Extinction rate of a population with infection, infection at distance 2 and death by crowding

Each site of an infinite chain is empty (0) or holds a particle (1). Strings of adjacent sites change as follows, with * for any site, which stays as it is:
1 → 0 at rate 1
10 → 11 and 01 → 11 at rate 2 each
1*0 → 1*1 and 0*1 → 1*1 at rate 1 each
111 → 101 at rate 0.25
Bound the gap α above the empty state: the supremum of the rates at which the mean particle number decays exponentially from every finite start.

Bounds are rounded outwards (lower ones down, upper ones up).

Let [w] count the occurrences of a pattern w, with * for any site, and let a prime denote the expected rate of change. Empty sites can be eliminated, as in [10] = [1] − [11]. Then
[1]′ = 5[1] − 4[11] − 2[1*1] − 0.25[111]
[11]′ = 4[1] − 4[11] + 4[1*1] − 6.5[111] + 2[1**1] − [1*11] − [11*1]
[1*1]′ = 2[1] + 4[11] − 4[1*1] − 4[111] + 4[1**1] − 2[1*11] − 2[11*1] − 0.5[1111] + 2[1***1] − 2[1*1*1]
[111]′ = 6[11] + 4[1*1] − 13.25[111] + 3[1*11] + 3[11*1] − 6.5[1111] + [1**11] − [1*111] + [11**1] − [111*1]

Lower bounds. These equations need not close. It is enough to find a combination F, at least a multiple of the particle number, with F′ ≤ −γF in every finite configuration; then α ≥ γ.
- F = [1] has F′ = 5[1] − 4[11] − 2[1*1] − 0.25[111]. On the configurations 1, 11, 101, 111, 1001, 1011, 1101, 1111, −F′/F is −5.00, −3.00, −4.00, −1.58, −5.00, −3.00, −3.00, −0.88. In general −F′ + 5F = 4[11] + 2[101] + 2.25[111] ≥ 0, which does not show decay.
- F = 15[1] − 11[11] = 4[1] + 11[01] has F′ = 31[1] − 16[11] − 74[1*1] + 67.75[111] − 22[1**1] + 11[1*11] + 11[11*1]. On the configurations 1, 11, 101, 111, 1001, 1011, 1101, 1111, −F′/F is −2.07, −2.42, 0.40, −2.38, −1.33, 0.24, 0.24, −2.35. In general −F′ + 2.43F = 0.085[1] + 79.365[101] + 0.885[111] + 5.365[0010] + 22[1001] + 5.635[1011] + 11[1101] ≥ 0, which does not show decay.
- F = 30[1] − 25[11] − 20[1*1] + 19[111] = 4[1] + 6[01] + 20[001] + [011] has F′ = 10[1] + 14[11] − 4[1*1] − 16.75[111] − 130[1**1] + 122[1*11] + 122[11*1] − 113.5[1111] − 40[1***1] + 19[1**11] + 40[1*1*1] − 19[1*111] + 19[11**1] − 19[111*1]. On the configurations 1, 11, 101, 111, 1001, 1011, 1101, 1111, −F′/F is −0.33, −0.97, −0.40, −0.96, 1.83, −0.71, −0.71, −0.95. In general −F′ + 0.98F = 0.15[1] + 3.25[010] + 0.4[101] + 0.02[111] + 0.5[0111] + 146[1001] + 8[00010] + 8[01000] + 40[10001] + 13[10011] + 13[11001] + 2[11011] ≥ 0, which does not show decay.

Upper bounds. Ending the process once its particles span more than 3 sites only speeds the decay. The shapes 1, 11, 101, 111 then have the generator G = [[−7,4,2,0], [2,−10,0,6], [2,0,−12,4], [0,2,1.25,−11.25]]. The vector f = (42, 23, 15, 9) has −Gf = (172, 92, 60, 36.5) ≤ 4.10f, so α ≤ 4.10. Widths 2, 4, 6, 9, 12 with f optimized give 5.30, 3.41, 2.65, 2.13, 1.88 (the last in 4 s).

An F with F′ ≥ −γF likewise gives α ≤ γ. Linear programs over the patterns up to each length, verified in integers, give:
length | α ≥ | α ≤ | seconds
1 | fails (≈ −5.0) | 1.25 | 0.2
2 | fails (≈ −2.4) | 0.350 | 0.2
3 | fails (≈ −0.93) | 0.104 | 0.2
4 | fails (≈ −0.54) | 0.0422 | 0.3
5 | fails (≈ −0.33) | 0.0183 | 0.4
6 | fails (≈ −0.22) | 0.00850 | 0.7
8 | fails (≈ −0.10) | 0.00200 | 11

So α ≤ 0.00200, and none of these lower bounds is positive.